Proving Temple's hypothesis for ¹A₁, ³B₂ and ³A₁ in two electrons on three charges 5/4 (isosceles triangle with apex angle 90°, R = 2.5 bohr)

Two electrons move in the continuum around fixed point charges: X(1) and X(3) are each a distance R from X(2), at an angle of 90°, where R = 2.5. In atomic units Ĥ = h₁ + h₂ + 1/r₁₂, with h = −∇²/2 − (5/4)/r_X(1) − (5/4)/r_X(2) − (5/4)/r_X(3). Energies omit the Coulomb energy among the centres, 2·(25/16)/2.5 + (25/16)/3.536 ≈ 1.692. The point group is C2v, with X(1) at (0, 1.77, −0.59), X(2) at (0, 0, 1.18) and X(3) at (0, −1.77, −0.59). In each of the sectors ¹A₁ (totally symmetric), ³B₂ (transforming like y) and ³A₁, the levels are E₀ ≤ E₁ ≤ …, with each multiplet counted once. How much repulsion must a bound on E₁ keep for Temple's inequality to bound E₀?

Bounds are rounded outwards (lower ones and ρ down, upper ones up). Gaps and widths come from the printed numbers, and the gaps are rounded up.

For a normalized ψ of K symmetrized correlated Gaussians, λ = ⟨Ĥ⟩ is an upper bound and r = (Ĥ − λ)ψ is the residual. If λ < ρ ≤ E₁, then (Ĥ − E₀)(Ĥ − ρ) ≥ 0, which gives Temple's E₀ ≥ λ − ‖r‖²/(ρ − λ). Even with half its kinetic energy, h is certified to stay above −2.8. So with T the electrons' kinetic energy and any s > 0, Ĥ + c ≥ (T + s)/2 for c = 5.6 + s/2. Dividing the product by Ĥ + c discounts the residual's short wavelengths, and gives the weighted bound E₀ ≥ λ − μ(ρ + c)/(ρ − λ) for a certified μ ≥ 2⟨r|(T + s)⁻¹|r⟩. Both norms are rounded up far enough to cover the rounding of λ.

The states of h below −0.355 are counted by the eigenvalues above 1 of its Birman–Schwinger kernel. Expanding that in 1518 Sturmians, with a bound on the rest, shows that eigenvalue number 29 is at most 0.964, so there are only 28: 12×a₁ + 7×b₂ + 6×b₁ + 3×a₂. Gaussian orbitals |i⟩ approximate those, and 2×b₁ + 5×a₁ + 3×b₂ + a₂ more, marked °, allow for correlation. Bounds on their residuals prove h ≥ Σ eᵢ|i⟩⟨i| − 0.355(1 − P), where P projects on all 39. These are the main ones used below, with their radius about the centre of charge, their mean inverse distance from each kind of centre (which shows where they sit) and their e:

orbital | √⟨r²⟩ | ⟨1/r_X(1)⟩ | ⟨1/r_X(2)⟩ | e
1a₁ | 1.67 | 0.56 | 0.95 | −1.8971
1b₂ | 2.17 | 0.82 | 0.42 | −1.5792
2a₁ | 2.08 | 0.63 | 0.85 | −1.4640
3a₁ | 2.9 | 0.44 | 0.40 | −0.9084
2b₂ | 3.1 | 0.39 | 0.44 | −0.8100
4a₁ | 3.6 | 0.34 | 0.34 | −0.7919
5a₁ | 3.5 | 0.33 | 0.42 | −0.6904
3b₂ | 4.5 | 0.32 | 0.26 | −0.6627
6a₁ | 4.4 | 0.27 | 0.33 | −0.6260
8a₁ | 5.5 | 0.24 | 0.24 | −0.4689
10b₂° | 4.7 | 0.57 | 0.33 | −0.1020

Without repulsion a configuration has its bare energy, the sum of its e. A state with an electron outside P is only known to lie above −1.8971 − 0.355 = −2.2521, a ceiling on every bound from these orbitals. Bazley's projection restores part of the repulsion: by Cauchy–Schwarz, 1/r₁₂ is at least the operator that is (Q r₁₂ Q)⁻¹ on a set Q of configurations and 0 elsewhere, so that replacement lowers every level. A bound is set either by an eigenvalue of the matrix inside Q or by something left outside. Q starts from the lowest two configurations. Each later step adds the lowest one outside if that holds the bound down, and otherwise the one that gains most at that step. The first few give a certificate: with their bare energies D on a diagonal and a rounded matrix M ≥ Q r₁₂ Q, completing squares in D + M⁻¹ − x leaves as many negative ones as there are eigenvalues below x. That is done with the exact M⁻¹ and shown rounded, without terms under 0.0005, and rounding M and x can leave it a little below the table's row for the same configurations. The conclusions use each table's last row, and not these short certificates. Each table also shows how far below λ the two bounds on E₀ fall with that ρ, rounded up.

¹A₁ has 17·18/2 (a₁⊗a₁) + 10·11/2 (b₂⊗b₂) + 8·9/2 (b₁⊗b₁) + 4·5/2 (a₂⊗a₂) = 254 configurations. With K = 256 (68 s), λ = −3.2685113, ‖r‖² = 0.0198, s = 1, c = 6.1 and μ = 1.95×10⁻⁶.

added to Q | its bare energy | ρ set by | ρ | ρ − λ | Temple gap | weighted gap
nothing |  | 1a₁ 2a₁ | −3.362 | −0.0934887 | no bound | no bound
(1a₁)² | −1.8971 − 1.8971 = −3.7942 | Q's matrix | −3.317 | −0.0484887 | no bound | no bound
1a₁ 2a₁ | −1.8971 − 1.4640 = −3.3611 | (1b₂)² | −3.159 | 0.1095113 | 0.181 | 0.0000524
(1b₂)² | −1.5792 − 1.5792 = −3.1584 | (2a₁)² | −2.928 | 0.3405113 | 0.0582 | 0.0000182
(2a₁)² | −1.4640 − 1.4640 = −2.9280 | Q's matrix | −2.888 | 0.3805113 | 0.0521 | 0.0000165
1a₁ 6a₁ | −1.8971 − 0.6260 = −2.5231 | Q's matrix | −2.885 | 0.3835113 | 0.0517 | 0.0000164
2a₁ 3a₁ | −1.4640 − 0.9084 = −2.3724 | Q's matrix | −2.882 | 0.3865113 | 0.0513 | 0.0000163
all 254 |  | Q's matrix | −2.857 | 0.4115113 | 0.0482 | 0.0000154

In this order it takes two configurations to lift ρ above λ. For the first three, with x = −2.886:

rows of M | rows of M⁻¹, to four decimals | diagonal of D + M⁻¹ − x
2.10  −0.40  0.45 | 0.5049  0.0765  −0.0662 | −0.4033
−0.40  2.07  −0.66 | 0.0765  0.5360  0.1196 | 0.0609
0.45  −0.66  2.67 | −0.0662  0.1196  0.4153 | 0.1429

The quadratic form is about −0.403(v₁ − 0.190v₂ + 0.164v₃)² + 0.154(v₃ + 0.696v₂)² + 0.0008v₂². Outside Q nothing is below (2a₁)² at −2.9280, so E₁ ≥ −2.928.

³B₂ has 17·10 (a₁⊗b₂) + 8·4 (b₁⊗a₂) = 202 configurations. With K = 256 (72 s), λ = −3.12251743, ‖r‖² = 0.0134, s = 1, c = 6.1 and μ = 1.11×10⁻⁶.

added to Q | its bare energy | ρ set by | ρ | ρ − λ | Temple gap | weighted gap
nothing |  | 1b₂ 2a₁ | −3.044 | 0.07851743 | 0.171 | 0.00004321
1a₁ 1b₂ | −1.8971 − 1.5792 = −3.4763 | 1b₂ 2a₁ | −3.044 | 0.07851743 | 0.171 | 0.00004321
1b₂ 2a₁ | −1.5792 − 1.4640 = −3.0432 | Q's matrix | −2.731 | 0.39151743 | 0.0343 | 0.00000956
2a₁ 3b₂ | −1.4640 − 0.6627 = −2.1267 | Q's matrix | −2.728 | 0.39451743 | 0.0340 | 0.00000949
2a₁ 2b₂ | −1.4640 − 0.8100 = −2.2740 | Q's matrix | −2.726 | 0.39651743 | 0.0338 | 0.00000945
1b₂ 6a₁ | −1.5792 − 0.6260 = −2.2052 | Q's matrix | −2.724 | 0.39851743 | 0.0337 | 0.00000941
2a₁ 10b₂° | −1.4640 − 0.1020 = −1.5660 | Q's matrix | −2.722 | 0.40051743 | 0.0335 | 0.00000937
all 202 |  | Q's matrix | −2.711 | 0.41151743 | 0.0326 | 0.00000915

Dropping the repulsion already gives ρ > λ. For the first three, with x = −2.729:

rows of M | rows of M⁻¹, to four decimals | diagonal of D + M⁻¹ − x
3.05  −0.38  −0.08 | 0.3331  0.0398  0.0097 | −0.4142
−0.38  3.29  −0.46 | 0.0398  0.3130  0.0317 | −0.0012
−0.08  −0.46  4.64 | 0.0097  0.0317  0.2188 | 0.8211

The quadratic form is about 0.821(v₃ + 0.012v₁ + 0.039v₂)² − 0.414(v₁ − 0.095v₂)² + 0.0013v₂². Outside Q nothing is below 1a₁ 2b₂ at −2.7071, so E₁ ≥ −2.729, against the table's −2.728.

³A₁ has 17·16/2 (a₁⊗a₁) + 10·9/2 (b₂⊗b₂) + 8·7/2 (b₁⊗b₁) + 4·3/2 (a₂⊗a₂) = 215 configurations. With K = 256 (69 s), λ = −2.9726106, ‖r‖² = 0.0186, s = 1, c = 6.1 and μ = 2.66×10⁻⁶.

added to Q | its bare energy | ρ set by | ρ | ρ − λ | Temple gap | weighted gap
nothing |  | 1a₁ 3a₁ | −2.806 | 0.1666106 | 0.112 | 0.0000526
1a₁ 2a₁ | −1.8971 − 1.4640 = −3.3611 | 1a₁ 3a₁ | −2.806 | 0.1666106 | 0.112 | 0.0000526
1a₁ 3a₁ | −1.8971 − 0.9084 = −2.8055 | 1a₁ 4a₁ | −2.689 | 0.2836106 | 0.0656 | 0.0000320
1a₁ 4a₁ | −1.8971 − 0.7919 = −2.6890 | 1a₁ 5a₁ | −2.588 | 0.3846106 | 0.0484 | 0.0000243
1a₁ 5a₁ | −1.8971 − 0.6904 = −2.5875 | 1a₁ 6a₁ | −2.524 | 0.4486106 | 0.0415 | 0.0000213
1a₁ 6a₁ | −1.8971 − 0.6260 = −2.5231 | Q's matrix | −2.488 | 0.4846106 | 0.0384 | 0.0000199
1a₁ 8a₁ | −1.8971 − 0.4689 = −2.3660 | Q's matrix | −2.486 | 0.4866106 | 0.0383 | 0.0000198
all 215 |  | Q's matrix | −2.470 | 0.5026106 | 0.0371 | 0.0000193

Dropping the repulsion already gives ρ > λ. For the first three, with x = −2.488:

rows of M | rows of M⁻¹, to four decimals | diagonal of D + M⁻¹ − x
2.80  −0.02  −0.13 | 0.3577  0.0026  0.0124 | −0.5154
−0.02  3.14  −0.07 | 0.0026  0.3186  0.0060 | 0.0011
−0.13  −0.07  3.78 | 0.0124  0.0060  0.2651 | 0.0641

The quadratic form is about −0.515(v₁ − 0.005v₂ − 0.024v₃)² + 0.0644(v₃ + 0.094v₂)² + 0.0006v₂². Outside Q nothing is below 1a₁ 5a₁ at −2.5875, so E₁ ≥ −2.5875.

Below, E₀ is enclosed by λ and the smallest gap. Separate Ritz calculations bound E₁ from above. The width of E₀'s enclosure is given relative to the ionization energy (the ion's ground energy, from a separate trial function, less this level's upper bound: −1.896 + 3.268 = 1.372 for ¹A₁, −1.896 + 3.122 = 1.226 for ³B₂, −1.896 + 2.972 = 1.076 for ³A₁).

sector | leading configurations of E₀ → E₁ (uncertified) | E₀ | width | E₁ | E₁ − E₀
¹A₁ | (1a₁)² (87%) → 1a₁ 2a₁ (44%) | [−3.2685267, −3.2685113] | 0.0011% | [−2.857, −2.840] | [0.411, 0.429]
³B₂ | 1a₁ 1b₂ (97%) → 1b₂ 2a₁ (97%) | [−3.12252658, −3.12251743] | 0.00075% | [−2.711, −2.705] | [0.411, 0.418]
³A₁ | 1a₁ 2a₁ (98%) → 1a₁ 3a₁ (91%) | [−2.9726299, −2.9726106] | 0.0018% | [−2.47, −2.463] | [0.502, 0.510]

The second Ritz value of ψ's Gaussians, −2.450 in ³A₁, is above E₁ and would be a false ρ. The lowest triplet is ³B₂, as the same methods give ³A₁ ≥ −2.9726299, ³B₁ ≥ −2.5503 and ³A₂ ≥ −2.3316.